Anticommuting sets for the transverse-field Ising model on an infinite ladder with crossed diagonals

Each site has a spin ½ with Pauli matrices X, Y, Z, and a string is a product of these. H is the sum of h over all shifts of the site numbers by multiples of 2. Enclose the ground-state energy per cell, e₀, for
  (a) h = −Z₁Z₂ − Z₁Z₃ − Z₁Z₄ − Z₂Z₃ − Z₂Z₄ − X₁ − X₂
  (b) h = −Z₁Z₂ − 2Z₁Z₃ − 3Z₁Z₄ − Z₂Z₃ − 2Z₂Z₄ − 2X₁ − 2X₂
  (c) h = Z₁Z₂ + Z₁Z₃ + Z₁Z₄ + Z₂Z₃ + Z₂Z₄ − 3X₁ − 3X₂

Bounds are rounded outwards (lower ones down, upper ones up). Percentages come from the rounded numbers as printed.

(a) Giving each term its own lowest eigenvalue, e₀ ≥ −7. After averaging the state over shifts, a string and its shifts have the same mean. These terms anticommute:
  Z₁Z₂ with X₁, X₂
  Z₁Z₃ with X₁, X₃
  Z₁Z₄ with X₁, X₄
  Z₂Z₃ with X₂, X₃
  Z₂Z₄ with X₂, X₄
A sum Σ aP of mutually anticommuting strings squares to Σ a², so it is at least −√(Σ a²). Splitting the terms into such groups,
  −X₁ − Z₁Z₂ ≥ −√(1 + 1) = −√2
  −X₂ − Z₂Z₃ ≥ −√(1 + 1) = −√2
  −Z₁Z₃ − Z₁Z₄ − Z₂Z₄ ≥ −3 (term by term)
and e₀ ≥ −3 − 2√2 ≥ −5.8285.

Putting a = ⟨P⟩ gives Σ⟨P⟩² ≤ 1 on any such set. These inequalities can be added with weights, even where the sets overlap. The weighted sets
  2 × {Z₁Z₂, X₁}
  2 × {Z₁Z₃, X₁}
  2 × {Z₂Z₃, X₂}
  1 × {Z₁Z₄, X₁}
  1 × {Z₁Z₄, X₄}
  2 × {Z₂Z₄, X₂}
add up to 2⟨Z₁Z₂⟩² + 2⟨Z₁Z₃⟩² + 2⟨Z₁Z₄⟩² + 2⟨Z₂Z₃⟩² + 2⟨Z₂Z₄⟩² + 5⟨X₁⟩² + 5⟨X₂⟩² ≤ 10. By Cauchy–Schwarz, with each squared coupling divided by its coefficient in that sum,
  ⟨h⟩² ≤ 10·(1/2 + 1/2 + 1/2 + 1/2 + 1/2 + 1/5 + 1/5) = 29,
so e₀ ≥ −√29 ≥ −5.3852.

For an upper bound, start from the uniform mixture with Z₁Z₂ = Z₁Z₃ = 1, repeated every two sites. With c = cos θ and s = sin θ, U = exp(iθG/2) has U†PU = cP + i·sPG if P anticommutes with G. Apply U, with all its repeats, in turn for
  G = Z₁Y₂, c₁ = 40/41, s₁ = −9/41
  G = Y₁Z₂, c₂ = 40/41, s₂ = −9/41
Only products of the fixed strings have nonzero means in the starting state, so ⟨Z₁Z₂⟩ = ⟨Z₁Z₄⟩ = ⟨Z₂Z₃⟩ = c₁c₂ = 1600/1681, ⟨Z₁Z₃⟩ = c₂² = 1600/1681, ⟨Z₂Z₄⟩ = c₁² = 1600/1681, ⟨X₁⟩ = −c₁s₂ = 360/1681, ⟨X₂⟩ = −s₁c₂ = 360/1681. This gives ⟨h⟩ = −1600/1681 − 1600/1681 − 1600/1681 − 1600/1681 − 1600/1681 − 360/1681 − 360/1681 = −8720/1681 ≤ −5.1873.

Hence −5.3852 ≤ e₀ ≤ −5.1873, a gap of 3.8% of the trial energy's depth below the spectrum's mean (at 0). A ring of 12 sites gives −5.201 (uncertified).

(b) Term by term, e₀ ≥ −13. Grouping the terms,
  −2X₁ − 2Z₁Z₃ ≥ −√(4 + 4) = −2√2
  −2X₄ − 3Z₁Z₄ ≥ −√(4 + 9) = −√13
  −Z₁Z₂ − Z₂Z₃ − 2Z₂Z₄ ≥ −4 (term by term)
and e₀ ≥ −4 − 2√2 − √13 ≥ −10.4340.

The weighted sets
  2 × {Z₁Z₂, X₁}
  4 × {Z₁Z₃, X₁}
  2 × {Z₂Z₃, X₂}
  3 × {Z₁Z₄, X₁}
  3 × {Z₁Z₄, X₄}
  4 × {Z₂Z₄, X₂}
add up to 2⟨Z₁Z₂⟩² + 4⟨Z₁Z₃⟩² + 6⟨Z₁Z₄⟩² + 2⟨Z₂Z₃⟩² + 4⟨Z₂Z₄⟩² + 9⟨X₁⟩² + 9⟨X₂⟩² ≤ 18. By Cauchy–Schwarz,
  ⟨h⟩² ≤ 18·(1/2 + 4/4 + 9/6 + 1/2 + 4/4 + 4/9 + 4/9) = 97,
so e₀ ≥ −√97 ≥ −9.8489.

For an upper bound, take these blocks side by side (unnormalized, with Z = 1 on ↑), repeated every two sites:
  7|↑⟩ + |↓⟩ on site 1, with ⟨X₁⟩ = 7/25, ⟨Z₁⟩ = 24/25
  7|↑⟩ + |↓⟩ on site 2, with ⟨X₂⟩ = 7/25, ⟨Z₂⟩ = 24/25
A term's mean is the product of its parts' means in the blocks. This gives ⟨h⟩ = −(24/25)·(24/25) − 2·(24/25)·(24/25) − 3·(24/25)·(24/25) − (24/25)·(24/25) − 2·(24/25)·(24/25) − 2·(7/25) − 2·(7/25) = −9.4144.

Hence −9.8489 ≤ e₀ ≤ −9.4144, a gap of 4.6% of the trial energy's depth below the spectrum's mean (at 0). A ring of 12 sites gives −9.446.

(c) Term by term, e₀ ≥ −11. Grouping the terms,
  −3X₁ + Z₁Z₂ ≥ −√(9 + 1) = −√10
  −3X₂ + Z₂Z₃ ≥ −√(9 + 1) = −√10
  Z₁Z₃ + Z₁Z₄ + Z₂Z₄ ≥ −3 (term by term)
and e₀ ≥ −3 − 2√10 ≥ −9.3246.

The weighted sets
  2 × {Z₁Z₂, X₁}
  2 × {Z₁Z₃, X₁}
  2 × {Z₂Z₃, X₂}
  1 × {Z₁Z₄, X₁}
  1 × {Z₁Z₄, X₄}
  2 × {Z₂Z₄, X₂}
add up to 2⟨Z₁Z₂⟩² + 2⟨Z₁Z₃⟩² + 2⟨Z₁Z₄⟩² + 2⟨Z₂Z₃⟩² + 2⟨Z₂Z₄⟩² + 5⟨X₁⟩² + 5⟨X₂⟩² ≤ 10. By Cauchy–Schwarz,
  ⟨h⟩² ≤ 10·(1/2 + 1/2 + 1/2 + 1/2 + 1/2 + 9/5 + 9/5) = 61,
so e₀ ≥ −√61 ≥ −7.8103.

For an upper bound, start from the state with X₁ = X₂ = 1, repeated every two sites. Apply U, with all its repeats, in turn for
  G = Y₂Z₃, c₁ = 40/41, s₁ = −9/41
  G = Z₁Y₄, c₂ = 40/41, s₂ = −9/41
Then ⟨Z₁Z₂⟩ = ⟨Z₁Z₃⟩ = ⟨Z₂Z₄⟩ = 0, ⟨Z₁Z₄⟩ = c₁s₂ = −360/1681, ⟨Z₂Z₃⟩ = s₁c₂ = −360/1681, ⟨X₁⟩ = ⟨X₂⟩ = c₁c₂ = 1600/1681. This gives ⟨h⟩ = −360/1681 − 360/1681 − 3·(1600/1681) − 3·(1600/1681) ≤ −6.1392.

Hence −7.8103 ≤ e₀ ≤ −6.1392, a gap of 27% of the trial energy's depth below the spectrum's mean (at 0). A ring of 12 sites gives −6.325.